Sharing out the kinetic energy in LiH₈¹⁰⁺ as a heptagonal umbrella

Nucleus 1 (charge 3) is at (0,0,0); nuclei 2–8 (charge 1) are at height z = −0.24, 0.69 from the z axis, at azimuths 0°, 360/7°, …, 2160/7°; nucleus 9 (charge 1) is at (0,0,0.48). They are held fixed. An electron in ℝ³, at distances r₁, …, r₉ from them, has H = −½Δ − 3/r₁ − 1/r₂ − … − 1/r₉ in atomic units. How well do fragments of fewer than 9 nuclei bound its ground energy E from below?

Bounds are rounded outwards (lower ones down, upper ones up). Gaps, and the percentages of them closed, come from the printed bounds.

The point group C₇v makes the sites within {2–8} equivalent. The distances are
site | to 1 | to 2–8 | to 9
1 | – | 0.731 (×7) | 0.48
2 | 0.731 | 0.599 (×2), 1.08 (×2), 1.35 (×2) | 0.997
9 | 0.48 | 0.997 (×7) | –

If H is an average of Hamiltonians with charges on fewer sites, E is at least the average of their ground energies, since H's ground state is a trial state for each of these fragments. If each fragment's weight is shared among its images under C₇v, it's enough to match the total charges 3 on {1}, 7 on {2–8} and 1 on {9}. Single atoms do best with charge 11 each and the weights 3/11, 7/11 and 1/11, which gives E ≥ −60.5. For more sites, a search with linear programs picks weights, and charges in steps of 0.5. Beyond pairs it skips some sets of sites, favouring the most spread out. Pairs are certified in spheroidal coordinates, larger fragments by Birman–Schwinger.

With nearest-neighbour pairs:
−½Δ − 6.5/r₁ − 2/r₉ (sites 0.48 apart) ≥ −25.37, weight 4/13
−½Δ − 6.5/r₁ − 2.5/r₉ ≥ −26.47, weight 2/13
−½Δ − 6.5/r₂ − 6.5/r₃ (sites 0.599 apart) ≥ −34.06, weight 7/13
The charges add up: (4/13)(6.5) + (2/13)(6.5) = 3 on {1}; (7/13)(13) = 7 on {2–8}; (4/13)(2) + (2/13)(2.5) = 1 on {9}. So E ≥ −(4/13)(25.37) − (2/13)(26.47) − (7/13)(34.06) ≥ −30.22.

With all pairs:
−½Δ − 5.5/r₁ − 5.5/r₂ (sites 0.731 apart) ≥ −24.04, weight 6/11
−½Δ − 5.5/r₂ − 5.5/r₅ (sites 1.35 apart) ≥ −19.34, weight 3/11
−½Δ − 5.5/r₂ − 5.5/r₉ (sites 0.997 apart) ≥ −21.17, weight 2/11
The charges add up: (6/11)(5.5) = 3 on {1}; (6/11)(5.5) + (3/11)(11) + (2/11)(5.5) = 7 on {2–8}; (2/11)(5.5) = 1 on {9}. So E ≥ −(6/11)(24.04) − (3/11)(19.34) − (2/11)(21.17) ≥ −22.24.

With triples:
−½Δ − 4/r₁ − 3/r₂ − 3/r₅ (sites 0.731, 0.731, 1.35 apart) ≥ −16.48, weight 1/4
−½Δ − 4/r₁ − 3.5/r₂ − 3.5/r₅ ≥ −18.01, weight 1/2
−½Δ − 4/r₂ − 4/r₅ − 4/r₉ (sites 1.35, 0.997, 0.997 apart) ≥ −16.80, weight 1/4
The charges add up: (1/4)(4) + (1/2)(4) = 3 on {1}; (1/4)(6) + (1/2)(7) + (1/4)(8) = 7 on {2–8}; (1/4)(4) = 1 on {9}. So E ≥ −(1/4)(16.48) − (1/2)(18.01) − (1/4)(16.80) ≥ −17.33.

With quadruples:
−½Δ − 4/r₁ − 2/r₂ − 1.5/r₄ − 2/r₆ (sites 0.731, 0.731, 0.731, 1.08, 1.35, 1.08 apart) ≥ −15.61, weight 3/4
−½Δ − 4/r₂ − 3.5/r₄ − 4/r₆ − 4/r₉ (sites 1.08, 1.35, 0.997, 1.08, 0.997, 0.997 apart) ≥ −20.78, weight 1/4
The charges add up: (3/4)(4) = 3 on {1}; (3/4)(5.5) + (1/4)(11.5) = 7 on {2–8}; (1/4)(4) = 1 on {9}. So E ≥ −(3/4)(15.61) − (1/4)(20.78) ≥ −16.91.

All 9 nuclei together, with 16 Sturmian shells each, give −15.801 ≤ E ≤ −15.788 in 1.7 s. Gaps are measured from −15.788.
fragments | site sets tried | lower | gap/(−E) | previous gap closed | added time
atoms | 3 | −60.5 | 283% | – | –
nearest-neighbour pairs | 2 | −30.22 | 91% | 68% | 0.5 s
all pairs | 6 | −22.24 | 41% | 55% | 0.4 s
triples | 8 | −17.33 | 9.8% | 76% | 22 s
quadruples | 7 | −16.91 | 7.1% | 27% | 18 s

By weight, the chosen pairs are 0.948 apart, against 0.938 over all 36 pairs. Searching again without one pair and its equivalents takes −22.24 to −25.89 for {1,2}, −22.86 for {2,9} and −22.59 for {2,5}. The pair bound lets each fragment choose its own state, with these uncertified moments:
state | ⟨−½Δ⟩ | ⟨1/r⟩ at 1 | ⟨1/r⟩ at 2–8 | ⟨1/r⟩ at 9
{1,2}, charges 5.5, 5.5 | 13.2 | 3.39 | 3.39 | –
{2,5}, charges 5.5, 5.5 | 14.5 | – | 3.08 | –
{2,9}, charges 5.5, 5.5 | 13.6 | – | 3.16 | 3.16
all 9 | 5.6 | 3.32 | 1.38 | 1.84
On average they pay 13.6 of kinetic energy for 35.8 of attraction, where the real state pays 5.6 for 21.4.